Barta's bound for the XY model on a 14-site fragment of the triangular lattice

For 14 spins 1/2, H = Σ (−SᵢˣSⱼˣ − SᵢʸSⱼʸ) over 17 bonds: 1–3, 1–4, 2–5, 2–6, 3–4, 4–7, 5–6, 5–8, 7–8, 7–10, 8–11, 9–10, 9–13, 10–13, 11–12, 11–14, 12–14. Bound the lowest energy E with total Sᶻ = 0, and the step from E to the lowest energy with Sᶻ = 1.

Bounds are rounded outwards (lower ones down, upper ones up) unless marked “about”, and the stars' minima are rounded down. Errors and the step's range come from the printed bounds.

Every exchange element is −1/2, though the graph has odd loops, so E ≥ min Hψ/ψ for any ψ > 0 on the 3432 configurations with 7 spins down. If a counts antiparallel bonds, ψ = 1 has Hψ/ψ = −0.5a. As a is at most 13 and averages 17×2×7×7/(14×13) = 119/13, −6.5 ≤ E ≤ −4.576.

Take ψ = tᵃ with t = 1.13. Exchanging an antiparallel bond's spins adds −½t^(the change in a) to the diagonal energy. The worst configuration at each a:
a | configurations | down spins of the worst | Hψ/ψ
13 | 66 | {1,2,4,8,9,10,12} | −½(4 + 4t⁻¹ + 4t⁻² + t⁻⁴) ≥ −5.643
12 | 304 | {1,2,4,8,9,10,11} | −½(2t + 4 + 3t⁻¹ + 3t⁻²) ≥ −5.633
11 | 616 | {1,2,3,8,9,10,11} | −½(4t + 5 + 2t⁻¹) ≥ −5.645
10 | 640 | {1,3,5,8,9,10,11} | −½(t² + 6t + 2 + t⁻¹) ≥ −5.471
9 | 570 | {1,3,5,8,9,11,13} | −½(t⁴ + 8t) ≥ −5.336
8 | 512 | {1,3,4,5,8,9,11} | −½(2t² + 5t + 1) ≥ −4.602
7 | 384 | {1,2,4,5,7,8,10} | −½(t⁴ + 4t + 2) ≥ −4.076
6 | 192 | {1,3,4,5,7,8,9} | −½(t⁴ + t² + 2t + 1 + t⁻¹) ≥ −3.527
5 | 90 | {1,2,3,4,6,7,10} | −½(t⁴ + 4t) ≥ −3.076
4 | 48 | {1…5,7,8} | −½(2t⁴ + t + 1) ≥ −2.696
3 | 8 | {1…7} | −½(2t² + 1) ≥ −1.777
1 | 2 | {1,3,4,7,9,10,13} | −½(t⁴) ≥ −0.816
So E ≥ −5.645. Raising t worsens the row a = 11, and lowering it a = 13. Numerically, those values of a hold 38% and 7.8% of the true state's weight.

For comparison, a star of d bonds with Sᶻ = m has its lowest level at −Δ/4 − ½√((d+1)²/4 + (Δ² − 1)m²) if |m| ≤ (d − 1)/2, where Δ = 0 is the zz coupling. Its polarized states, at Δd/4, lie higher. H is half the sum of the stars of 2 and 3 bonds around every site, with the minima −½√(1.5² − 1×0.5²) and −4/4, so E ≥ ½(−8×0.708 − 6×1) = −5.832.

The eigenvector certifies −5.29066 ≤ E ≤ −5.29065. Barta's and Rayleigh's bounds, each optimized, with parameters counted after symmetry and errors relative to that upper end:
  tᵃ (1 parameter): −5.645 (6.7%) and −5.103 (3.5%)
  a factor per bond (4 parameters): −5.586 (5.6%) and −5.259 (0.60%)
  + pairs at distance 2 (7 parameters): −5.370 (1.5%) and −5.2855 (0.097%)
  + all pairs (10 parameters): −5.331 (0.76%) and −5.2882 (0.046%)
Rayleigh's best t is about 1.320, and at its unrounded value Barta's bound is about −6.8.

With 6 spins down, such functions give [−5.294, −5.2326]. So by them alone the step lies between −5.294 + 5.2882 = −0.0058 and −5.2326 + 5.331 = 0.0984, which doesn't even show its sign. That sector's eigenvector certifies [−5.23599, −5.23598], and the two eigenvectors narrow the difference to [0.05466, 0.05468].